TM gap above band 3 of a hexagonal photonic crystal of round rods, with plane group p3

Light in the plane of an infinite crystal obeys −∇²E = (2πν)² εE, for the field perpendicular to the plane, where ν is 1 over the vacuum wavelength. The cell is spanned by two unit vectors 120° apart. With centres in fractional coordinates, ε = 6 in discs of radius 0.09 centred at (0.35, 1/60), (2/3, 0.65) and (59/60, 1/3); ε = 6 in a disc of radius 0.06 centred at (1/3, 2/3); and ε = 1 elsewhere. Bound max ν₃(k) and min ν₄(k) over the Brillouin zone.

Bounds, including that on |k|, are rounded outwards (lower ones down, upper ones up). So are the percentages that bound gap/midgap, which come from the printed bounds on ν.

Wave vectors are listed in the reciprocal basis, so exp(2πi G·r) is periodic for integers G = (h, j), and |G|² = (4/3)[h² + hj + j²]. The discs fill f = 3×π×0.09²/(√3/2) ≈ 0.08815 and π×0.06²/(√3/2) ≈ 0.01306 of the cell. So ε has mean 1.506 and Fourier coefficients 5 × Σ f F S, where F = 2J₁(x)/x at x = 2π|G| × radius, and S is the mean of exp(−2πi G·r) over the centres. These are the first few, with each entry calculated from unrounded values:

G | G² | x | F | S | coefficient
(1, 0) | 4/3 | 0.65, 0.44 | 0.948, 0.976 | −0.031 + 0.054i, −0.5 − 0.866i | −0.045 − 0.033i
(1, 1) | 4 | 1.13, 0.75 | 0.848, 0.931 | −0.494 − 0.857i, 1 | −0.124 − 0.320i
(2, 0) | 16/3 | 1.31, 0.87 | 0.801, 0.908 | 0.056 + 0.098i, −0.5 + 0.866i | −0.010 + 0.086i
(1, 2) | 28/3 | 1.73, 1.15 | 0.671, 0.843 | −0.118 + 0.116i, −0.5 + 0.866i | −0.062 + 0.082i
(2, 1) | 28/3 | 1.73, 1.15 | 0.671, 0.843 | 0.159 + 0.044i, −0.5 − 0.866i | 0.020 − 0.035i
(3, 0) | 12 | 1.96, 1.31 | 0.591, 0.801 | 0.967, 1 | 0.304
(2, 2) | 16 | 2.26, 1.51 | 0.483, 0.741 | −0.481 + 0.827i, 1 | −0.054 + 0.176i

Write [g] for a function's matrix in the kept plane waves. Ritz's method, with [ε], gives upper bounds. By Cauchy–Schwarz, multiplication by a positive g is at least the operator that is [1/g]⁻¹ on those waves and 0 on the rest. Apply that to g = c − ε, with a constant c > 6. The omitted waves then decouple and see ε = c. So replacing [ε] by c − [1/g]⁻¹ gives lower bounds, so long as each omitted wave has |k + G|² ≥ cν².

Symmetry and time reversal leave 1/6 of the zone, a triangle with corners Γ = (0, 0), K′ = (2/3, −1/3) and K = (1/3, 1/3). There |k| ≤ 0.667, so c = (least omitted |G| − 0.667)²/1², rounded down, serves up to ν = 1. Where a coarse search puts the edges:

waves | next G² | c | ν₃ at Γ | ν₄ at M = (1/2, 0) | time
13 | 16/3 | 2.69 | ≤ 0.780, no lower bound | ≤ 0.911, no lower bound | 4 ms
43 | 52/3 | 12.2 | [0.700, 0.740] | [0.846, 0.895] | 14 ms
121 | 48 | 39.2 | [0.7284, 0.7325] | [0.8807, 0.8855] | 66 ms
349 | 388/3 | 114 | [0.73130, 0.73206] | [0.88354, 0.88443] | 0.9 s

With 349 waves, the symmetry points and corners have:

k | vacuum ν² | ν₃ | ν₄
Γ | 0, 4/3 (×6) | [0.731, 0.733] | [0.906, 0.908]
M = (1/2, 0) | 1/3 (×2), 1 (×2) | [0.685, 0.686] | [0.883, 0.885]
K′ | 4/9 (×3), 16/9 (×3) | [0.537, 0.538] | [0.935, 0.937]

The quadratic form is convex in k. So on a triangle, the top Ritz value in the centre's three lowest states is greatest at a corner, and bounds ν₃ from above. Five triangles give ν₃ ≤ 0.7772:

corners | its ν there
Γ, (1/3, −1/6), (1/6, 1/6) | 0.7772, 0.7146, 0.7146
(1/6, 1/6), (1/3, −1/6), (1/3, 1/12) | 0.6946, 0.7347, 0.6849
(1/6, 1/6), (1/3, 1/12), K | 0.6740, 0.6894, 0.5482
(1/3, −1/6), (1/2, 0), K | 0.7654, 0.6934, 0.6361
(1/3, −1/6), K′, (1/2, 0) | 0.6793, 0.5524, 0.7266

For ν₄, take the lower-bound form, replace it by its tangent in k at the centre, and add a large penalty, of rank three, on its own three lowest states there. The least eigenvalue is then at most ν₄², and concave in k, so it's least at a corner. Five triangles give ν₄ ≥ 0.8444, as the worst cell keeps the better bound that the same test gave on a larger cell, from which it was cut:

corners | its ν there | bound kept from a larger cell
Γ, (1/3, −1/6), K | 0.8558, 0.8479, 0.8552 | –
(1/3, −1/6), (1/2, −1/4), (1/2, 0) | 0.8971, 0.9166, 0.8489 | –
(1/3, −1/6), (1/2, 0), (1/3, 1/12) | 0.8806, 0.8744, 0.8744 | –
(1/3, 1/12), (1/2, 0), K | 0.8895, 0.8550, 0.9208 | –
(1/2, −1/4), K′, (1/2, 0) | 0.9187, 0.9289, 0.8380 | 0.8444 on (1/3, −1/6), K′, (1/2, 0)

Now bisect the worst cell repeatedly, each half keeping its parent's bound if that is better.

triangles | max ν₃ ≤ | min ν₄ ≥ | gap/midgap ≥ | time
1 + 1 | 0.8530 | 0.8158 | not proved | 0.4 s
5 + 5 | 0.7772 | 0.8444 | 8.2% | 2.3 s
20 + 20 | 0.7322 | 0.8744 | 17.7% | 9.4 s
80 + 80 | 0.7321 | 0.8834 | 18.7% | 35 s
80 + 240 | 0.7321 | 0.8835 | 18.7% | 82 s

So 0.7321 < ν < 0.8835 has no TM mode. Conversely ν₃ ≥ 0.7313 at Γ and ν₄ ≤ 0.88443 at M = (1/2, 0), which encloses both edges and limits the ratio to 19.0%. Before rounding, the cutoff's uncertainty in those two levels makes up nearly all of the enclosures' combined width. Those two Ritz states hold 77% and 43% of their electric energy where ε = 6.

TE modes fill this gap: band 2 runs from below 0.541 at M = (1/2, 0) to above 0.999 at Γ.

With 151 waves and other sizes:

radius | max ν₃ | min ν₄
0.075, 0.045 | [0.792, 0.799] | [0.935, 0.941]
0.085, 0.055 | [0.747, 0.753] | [0.899, 0.906]
0.095, 0.065 | [0.708, 0.714] | [0.858, 0.865]
0.105, 0.075 | [0.674, 0.680] | [0.817, 0.823]

Raising ε anywhere lowers every frequency, so 0.799 < ν < 0.817 stays free of TM modes even if each radius errs independently by up to 0.015.